A band-filling lower bound for the Hubbard model on the CdSO₄ net at n = 1/3

Spin-½ electrons move on an infinite three-dimensional lattice with sites A and B in each cell. Each cell's bonds, with the far end's cell offset in brackets, are of two types:
  α: A–B, B–A(0,0,1)
  β: A–A(1,0,0), B–B(0,1,0)
Each site has four bonds.

  H = −Σ_bonds t T_ij + Σ_sites U d_i,

with T_ij = Σ_σ (c†_iσ c_jσ + h.c.), n_i = n_i↑ + n_i↓ and d_i = n_i↑ n_i↓. Here t = 1 and U = 4. There are n = 1/3 electrons per site, or 2/3 per cell, and e is the ground-state energy per site. How well does Pauli's principle for the Hubbard operators bound e?

Bounds are rounded outwards (lower ones down, upper ones up). Gaps come from the printed numbers.

All sites are equivalent, so a ground state averaged over lattice symmetries and spin rotations has ⟨n_iσ⟩ = 1/6. Split c_σ into ξ_σ = c_σ(1 − n_−σ) and η_σ = c_σ n_−σ. Their mean anticommutators are 5/6 and 1/6, with no cross term. On a site Σ_σ η†η = 2d and ξ†η = 0, so for any μ and λ, H − μN is a quadratic form in (ξ, η). Each level ε of the hopping matrix gives it the block [[ε − μ, ε − λ], [ε − λ, ε − μ + 2]]. Since 0 ≤ A†A ≤ {A, A†} for any sum A of these operators, the matching block of occupations lies between 0 and diag(5/6, 1/6). Its least energy f is the sum of the negative eigenvalues of that diagonal matrix times the form's block. They solve E² − τE + D = 0, with τ the product's trace and D its determinant. With both spins,
  e ≥ (1/3)μ + 2 avg f(ε),
where avg is the mean over the levels.

At wave vector k the levels solve ε² + (2 cos k₁ + 2 cos k₂)ε − 2 − 2 cos k₃ + 2 cos(k₁ + k₂) + 2 cos(k₁ − k₂) = 0. Let w sum the products of t over the walks of j steps from A to each site. By j:
    1: 1 on A(−1,0,0), B(0,0,−1), B, A(1,0,0). Σw² = 4.
    2: 4 on A; 1 on A(−2,0,0), B(−1,0,−1), B(−1,0,0), B(0,−1,−1), B(0,−1,0), A(0,0,−1), A(0,0,1), B(0,1,−1), B(0,1,0), B(1,0,−1), B(1,0,0), A(2,0,0). Σw² = 28.
    3: 7 on 4 sites; 2 on 6 sites; 1 on 24 sites. Σw² = 244.
    4: 28 on A; 12 on A(0,0,−1), A(0,0,1); 11 on 8 sites; 10 on A(−2,0,0), A(2,0,0); 4 on 4 sites; 3 on 4 sites; 2 on 18 sites; 1 on 32 sites. Σw² = 2444.
    5: 62 on B(0,0,−1), B; 60 on A(−1,0,0), A(1,0,0); 30 on A(0,−1,0), A(0,1,0); 28 on 4 sites; 18 on 8 sites; 17 on 6 sites; 15 on 8 sites; 13 on A(−3,0,0), A(3,0,0); 6 on 4 sites; 4 on 16 sites; 3 on 20 sites; 2 on 14 sites; 1 on 40 sites. Σw² = 26964.
    6: 244 on A; 135 on A(0,0,−1), A(0,0,1); 124 on 8 sites; 103 on A(−2,0,0), A(2,0,0); 72 on 4 sites; 50 on 4 sites; 42 on 8 sites; 39 on 8 sites; 38 on A(0,−2,0), A(0,2,0); 25 on 16 sites; 24 on A(0,0,−2), A(0,0,2); 22 on 4 sites; 19 on 8 sites; 16 on A(−4,0,0), A(4,0,0); 8 on 4 sites; 6 on 32 sites; 5 on 4 sites; 4 on 20 sites; 3 on 20 sites; 2 on 10 sites; 1 on 48 sites. Σw² = 318700.
The moment M_j = avg ε^j is (−1)^j w at the start, and M_2j = Σw². So M_2 = 4, M_4 = 28, M_6 = 244 and M_8 = 2444, and odd ones vanish.

A site's |t| add up to 4, so x = ε/4 lies in [−1, 1], and any polynomial p(x) ≤ f there gives a bound. It suffices that p ≤ 0, p ≤ τ and p² − τp + D ≥ 0, which exact root isolation confirms. The mean of x^j is M_j/4^j, shown rounded where it is long.
  μ = −3.1, λ = −4: τ = ε + 103/30, D = (1/36)ε − 19/720, p = −0.479x² + 0.241x − 0.031, and −31/30 + 2(−0.031 − 0.479 × 0.25) gives e ≥ −1.3349.
  μ = −2.1, λ = −2.9: τ = ε + 73/30, D = (1/18)ε + 1/36, p = −0.879x⁴ + 0.947x³ − 0.182x² − 0.039x − 0.003, and −0.7 + 2(−0.003 − 0.182 × 0.25 − 0.879 × 0.10938) gives e ≥ −0.9893.
  μ = −2.3, λ = −2.9: τ = ε + 79/30, D = (1/9)ε + 37/180, p = −0.503x⁶ + 1.154x⁵ − 0.801x⁴ + 0.072x³ + 0.091x² − 0.012x − 0.005, and −23/30 + 2(−0.005 + 0.091 × 0.25 − 0.801 × 0.10938 − 0.503 × 61/1024) gives e ≥ −0.9664.
For the last, with each entry rounded from its exact value:
ε | τ | D | roots | f | p
−4 | −1.367 | −0.239 | −1.523, 0.157 | −1.523 | −2.432
−3 | −0.367 | −0.128 | −0.585, 0.218 | −0.585 | −0.592
−2 | 0.633 | −0.017 | −0.025, 0.659 | −0.025 | −0.079
−1 | 1.633 | 0.094 | 0.060, 1.573 | 0 | −0.002
0 | 2.633 | 0.206 | 0.081, 2.553 | 0 | −0.005
1 | 3.633 | 0.317 | 0.089, 3.544 | 0 | −0.003
2 | 4.633 | 0.428 | 0.094, 4.539 | 0 | −0.001
3 | 5.633 | 0.539 | 0.097, 5.536 | 0 | −0.002
4 | 6.633 | 0.650 | 0.099, 6.534 | 0 | −0.004

Upper bounds come from trial states. Uncorrelated sites, filled at random so as to minimize just the on-site terms, have energy 0. A Hartree–Fock state with no appreciable local spins and about equal densities on all sites gives e ≤ −0.8252. Separate rods holding 3/4 of the bonds, in matrix-product states of bond dimension 50, give e ≤ −0.7136. A gap is the distance from a lower bound to −0.8252, relative to the energy 0.8252 gained over the uncorrelated sites.

Higher degrees use longer walks:
highest degree allowed | μ | λ | lower bound | gap | seconds
2 | −3.1 | −4 | −1.3349 | 62% | 0.2
4 | −2.1 | −2.9 | −0.9893 | 20% | 0.1
6 | −2.3 | −2.9 | −0.9664 | 17% | 0.1
8 | −2.2 | −2.79 | −0.9432 | 14% | 0.2
12 | −2.19 | −2.69 | −0.9293 | 13% | 0.2
16 | −2.14 | −2.64 | −0.9230 | 12% | 0.3
24 | −2.16 | −2.58 | −0.9186 | 11% | 0.6

Bounding the two parts of H separately gives −0.9449 for the free band (at degree 24) and 0 for the on-site term, a gap of 15%. With λ = μ, so that no multiple of ξ†η = 0 is added to H − μ Σ c†c, degree 24 gives −0.9335 in place of −0.9186.

Anderson's bound instead spreads one cell of H − μN over equivalent terms of an operator h on the sites A000 B000 A010 B010 A011 B020, numbered from 1, and takes its lowest level over all particle numbers. Sites are named by position, so B100 is site B of cell (1,0,0). The best weights, at μ = −3.42, round to
  h = −0.09 T_12 − 1.91(T_34 + T_45)/2 − 1.05 T_24 − 0.95 T_46 − 0.16 d_1 + 1.1 d_2 + 1.79(d_3 + d_5)/2 + 4.38 d_4 + 0.89 d_6 + 0.09 n_1 + 0.97 n_2 + 1.64(n_3 + n_5)/2 + 3.33 n_4 + 0.81 n_6.
With 0, 1, 2, … electrons the lowest levels are about 0.00, −0.226, −0.227, −0.225, −0.181, 0.76, 1.75, 2.97, 4.63, 6.30, 8.22, 13.38, 21.68. The proved minimum gives e ≥ [−0.2269 − 3.42 × 2/3]/2 ≥ −1.2535.
Below, U varies, and new upper bounds are from mean-field states.
U | separate parts | degree 24 | cluster | upper bound
1 | −0.9449 | −0.9275 | −1.3080 | −0.9085
2 | −0.9449 | −0.9213 | −1.2867 | −0.8807
4 | −0.9449 | −0.9186 | −1.2535 | −0.8252
8 | −0.9449 | −0.9161 | −1.2104 | −0.7712
16 | −0.9449 | −0.9137 | −1.1669 | −0.7712
The cluster never beats the degree-24 bound here.

Result: −0.9186 ≤ e ≤ −0.8252, a gap of 11%. The lower bound comes from band filling at degree 24, by a separate certificate that is not shown.